A strict-correlation bound on the ground state of three electrons hopping on 6 sites in a row

A finite lattice model has three spin-polarized electrons, at most one per site. The sites are at A 0, B 1, C 2, D 3, E 4, F 5. The Coulomb pair energy 120/r is rounded to w = 120, 60, 40, 30, 24 at distances r = 1, 2, 3, 4, 5. A uniform field, adding 24 per unit of the first coordinate, gives the rounded site energies v = A 0, B 24, C 48, D 72, E 96, F 120. With n_i counting the particles on site i, the Hamiltonian is Ĥ = T + Σ v_i n_i + W, where W is the total repulsion and T hops with amplitude −t = −20 along the bonds AB, BC, CD, DE, EF. E₀ is its lowest eigenvalue.

Bounds are rounded outwards (lower ones down, upper ones up). Gaps come from the printed numbers.

The pair energies are
    B   C   D   E   F
A 120  60  40  30  24
B     120  60  40  30
C         120  60  40
D             120  60
E                 120

Upper bounds. Without hopping, the best configuration (list of occupied sites) is ACF, with repulsion 60 + 24 + 40 = 124 and site energy 168, so E₀ ≤ 292. A trial vector from diagonalizing 20 states gives E₀ ≤ 248.90, with ⟨n⟩ = A 0.97, B 0.23, C 0.71, D 0.15, E 0.49, F 0.45. Gaps are relative to the 43.10 that hopping gains.

Lower bounds. For any potential u, Ĥ = (T + Σ (v_i + u_i) n_i) + (W − Σ u_i n_i). The first part describes free fermions, and is at least the sum of its lowest filled levels, which are rounded down here. The second is classical, and is at least its minimum over the 20 configurations.
1. Take u = 0. The filled levels sum to −13.27 + 21.01 + 47.63 = 55.37. The classical minimum is 124, at ACF (tied with ADF). So E₀ ≥ 179.37 (gap 161%).
2. Take u = −v, which leaves bare hopping. The filled levels sum to −36.04 − 24.94 − 8.91 = −69.89. The classical minimum is 124 + 168 = 292, at ACF. So E₀ ≥ 222.11 (gap 62%).
3. Take the mean field of the trial occupations, Σ_{j≠i} w_ij ⟨n_j⟩, rounded and shifted: u = (0, 142, 49, 122, 51, 24). The filled levels sum to −2.44 + 88.07 + 123.05 = 208.68. The classical minimum is 150 − 288 = −138, at BDF. So E₀ ≥ 70.68 (gap 414%).
4. Maximize over u, which is Kohn–Sham theory with the strictly correlated functional, and round: u = (70, 96, 56, 56, 26, 0). The filled levels sum to 61.53 + 84.03 + 98.82 = 244.38. The classical minimum is 220 − 222 = −2, at ABD (tied with ABE, ACE, ACF, ADF and BDF). So E₀ ≥ 242.38 (gap 15%).

Before u is rounded, mixtures of the free ground states and of the classical minima share one density, A 0.93, B 0.25, C 0.70, D 0.25, E 0.50, F 0.38 (uncertified; rounding makes them total 3.01). The determinant of the filled levels is itself a trial state, with energy at most 252.8. The gap of 6.52 has two sources: the trial vector lies 2.33 above step 4's sum of levels and 4.19 above its classical minimum. Eight of the vector's likeliest configurations are
configuration | repulsion W | Σu | W − Σu above its minimum | probability
ACE | 60 + 30 + 60 = 150 | 152 | 0 | 0.345
ACF | 60 + 24 + 40 = 124 | 126 | 0 | 0.310
ABE | 120 + 30 + 40 = 190 | 192 | 0 | 0.107
ABF | 120 + 24 + 30 = 174 | 166 | 10 | 0.065
ADF | 40 + 24 + 60 = 124 | 126 | 0 | 0.061
ACD | 60 + 40 + 120 = 220 | 182 | 40 | 0.029
ADE | 40 + 30 + 120 = 190 | 152 | 40 | 0.026
ABD | 120 + 40 + 60 = 220 | 222 | 0 | 0.024

Changing the hopping, with u optimized anew and each gap relative to that hopping's gain:
t | E₀ ≥, with u = 0 | E₀ ≥, best u | E₀ ≤ | gap
2 | 195.8 | 290.153 | 290.387 | 15%
8 | 193.3 | 276.98 | 279.54 | 21%
20 | 179.3 | 242.38 | 248.90 | 15%
80 | 9.1 | 43.86 | 60.31 | 7.1%
200 | −401.0 | −371.57 | −348.80 | 3.6%